TM gap above band 2 of a rectangular photonic crystal of round rods, with plane group pg

Light in the plane of an infinite crystal obeys −∇²E = (2πν)² εE, for the field perpendicular to the plane, where ν is 1 over the vacuum wavelength. The cell is spanned by perpendicular vectors of lengths 1 and 0.8. With centres in fractional coordinates, ε = 9 in discs of radius 0.07 centred at (0.1, 0.1) and (0.9, 0.6); ε = 9 in discs of radius 0.14 centred at (1/4, 0.55) and (3/4, 0.05); and ε = 1 elsewhere. Bound max ν₂(k) and min ν₃(k) over the Brillouin zone.

Bounds, including that on |k|, are rounded outwards (lower ones down, upper ones up). So are the percentages that bound gap/midgap, which come from the printed bounds on ν.

Wave vectors are listed in the reciprocal basis, so exp(2πi G·r) is periodic for integers G = (h, j), and |G|² = h² + 1.5625j². The discs fill f = 2×π×0.07²/0.8 ≈ 0.03848 and 2×π×0.14²/0.8 ≈ 0.1539 of the cell. So ε has mean 2.539 and Fourier coefficients 8 × Σ f F S, where F = 2J₁(x)/x at x = 2π|G| × radius, and S is the mean of exp(−2πi G·r) over the centres. These are the first few, with each entry calculated from unrounded values:

G | G² | x | F | S | coefficient
(1, 0) | 1 | 0.44, 0.88 | 0.976, 0.906 | 0.809, 0 | 0.243
(0, 1) | 1.5625 | 0.55, 1.10 | 0.963, 0.856 | 0, 0 | 0
(1, 1) | 2.5625 | 0.70, 1.41 | 0.939, 0.772 | −0.345 − 0.476i, 0.309 + 0.951i | 0.194 + 0.766i
(2, 0) | 4 | 0.88, 1.76 | 0.906, 0.660 | 0.309, −1 | −0.726
(2, 1) | 5.5625 | 1.04, 2.07 | 0.871, 0.550 | −0.559 − 0.769i, 0 | −0.150 − 0.206i
(0, 2) | 6.25 | 1.10, 2.20 | 0.856, 0.506 | 0.309 − 0.951i, 0.809 − 0.588i | 0.585 − 0.617i
(1, 2) | 7.25 | 1.18, 2.37 | 0.835, 0.445 | 0.25 − 0.769i, 0 | 0.064 − 0.198i

Write [g] for a function's matrix in the kept plane waves. Ritz's method, with [ε], gives upper bounds. By Cauchy–Schwarz, multiplication by a positive g is at least the operator that is [1/g]⁻¹ on those waves and 0 on the rest. Apply that to g = c − ε, with a constant c > 9. The omitted waves then decouple and see ε = c. So replacing [ε] by c − [1/g]⁻¹ gives lower bounds, so long as each omitted wave has |k + G|² ≥ cν².

For example, at k = (1/2, 0) keep the two waves with |k + G|² = 0.25, the next having 1.8125. The better standing wave puts 0.1924 + 0.0304 of its square in the discs, so ν₁² ≤ 0.25/(0.2228×9 + 0.7772×1), or ν₁ ≤ 0.300. For ν = 0.27, c ≈ 24.86, and the replacement's larger eigenvalue is c − 1/(0.2228×0.063052 + 0.7772×0.041911) ≈ 3.411, at most |k|²/ν² ≈ 3.429. So ν₁ ≥ 0.27 there.

Symmetry and time reversal leave 1/4 of the zone, a quadrilateral with corners Γ = (0, 0), X = (1/2, 0), Y = (0, 1/2) and S = (1/2, 1/2). There |k| ≤ 0.8004, so c = (least omitted |G| − 0.8004)²/0.72², rounded down, serves up to ν = 0.72. Where a coarse search puts the edges:

waves | next G² | c | ν₂ at Γ | ν₃ at S | time
15 | 6.25 | 5.57 | ≤ 0.481, no lower bound | ≤ 0.588, no lower bound | 5 ms
47 | 18.0625 | 22.9 | [0.4623, 0.4715] | [0.550, 0.575] | 15 ms
133 | 55.0625 | 84.5 | [0.4698, 0.4710] | [0.5692, 0.5718] | 92 ms
353 | 140.5625 | 235 | [0.47065, 0.47092] | [0.57089, 0.57148] | 1.1 s

With 353 waves, the symmetry points and corners have:

k | vacuum ν² | ν₂ | ν₃
Γ | 0, 1 (×2) | [0.470, 0.471] | [0.663, 0.665]
X | 1/4 (×2), 29/16 (×4) | [0.312, 0.314] | [0.673, 0.674]
Y | 0.39 (×2), 1.39 (×4) | [0.363, 0.365] | [0.647, 0.648]
S | 0.64 (×4) | [0.407, 0.408] | [0.570, 0.572]

The quadratic form is convex in k. So on a triangle, the top Ritz value in the centre's two lowest states is greatest at a corner, and bounds ν₂ from above. Five triangles give ν₂ ≤ 0.5128:

corners | its ν there
Γ, Y, (1/4, 1/4) | 0.5128, 0.4517, 0.4523
Γ, (1/4, 0), (1/4, 1/4) | 0.4962, 0.4295, 0.4425
(1/4, 0), X, (1/4, 1/4) | 0.4243, 0.3231, 0.4520
(1/4, 1/4), Y, S | 0.4734, 0.4038, 0.4532
(1/4, 1/4), X, S | 0.4487, 0.3315, 0.4670

For ν₃, take the lower-bound form, replace it by its tangent in k at the centre, and add a large penalty, of rank two, on its own two lowest states there. The least eigenvalue is then at most ν₃², and concave in k, so it's least at a corner. Five triangles give ν₃ ≥ 0.5131:

corners | its ν there
Γ, Y, (1/4, 1/4) | 0.6350, 0.5677, 0.6080
Γ, X, (1/4, 1/4) | 0.6231, 0.6481, 0.6088
(1/4, 1/4), Y, S | 0.5897, 0.6128, 0.5131
(1/4, 1/4), X, (1/2, 1/4) | 0.6026, 0.6622, 0.6266
(1/4, 1/4), (1/2, 1/4), S | 0.6128, 0.6206, 0.5231

Now bisect the worst cell repeatedly, each half keeping its parent's bound if that is better.

triangles | max ν₂ ≤ | min ν₃ ≥ | gap/midgap ≥ | time
2 + 2 | 0.5497 | 0.4425 | not proved | 1.1 s
5 + 5 | 0.5128 | 0.5131 | 0.058% | 3.3 s
20 + 20 | 0.4720 | 0.5696 | 18.7% | 14 s
80 + 80 | 0.4710 | 0.5706 | 19.1% | 49 s

So 0.4710 < ν < 0.5706 has no TM mode. Conversely ν₂ ≥ 0.47065 at Γ and ν₃ ≤ 0.5713 at (1/2, 31/64), which encloses both edges and limits the ratio to 19.4%. Before rounding, the cutoff's uncertainty in those two levels makes up nearly all of the enclosures' combined width. Those two Ritz states hold 92% and 62% of their electric energy where ε = 9.

TE modes fill this gap: band 2 runs from below 0.435 at X to above 0.719 at Γ.

With 147 waves and other sizes:

radius | max ν₂ | min ν₃
0.055, 0.125 | [0.497, 0.501] | [0.626, 0.632]
0.065, 0.135 | [0.478, 0.481] | [0.586, 0.591]
0.075, 0.145 | [0.460, 0.463] | [0.549, 0.554]
0.085, 0.155 | [0.445, 0.448] | [0.515, 0.520]

Raising ε anywhere lowers every frequency, so 0.501 < ν < 0.515 stays free of TM modes even if each radius errs independently by up to 0.015.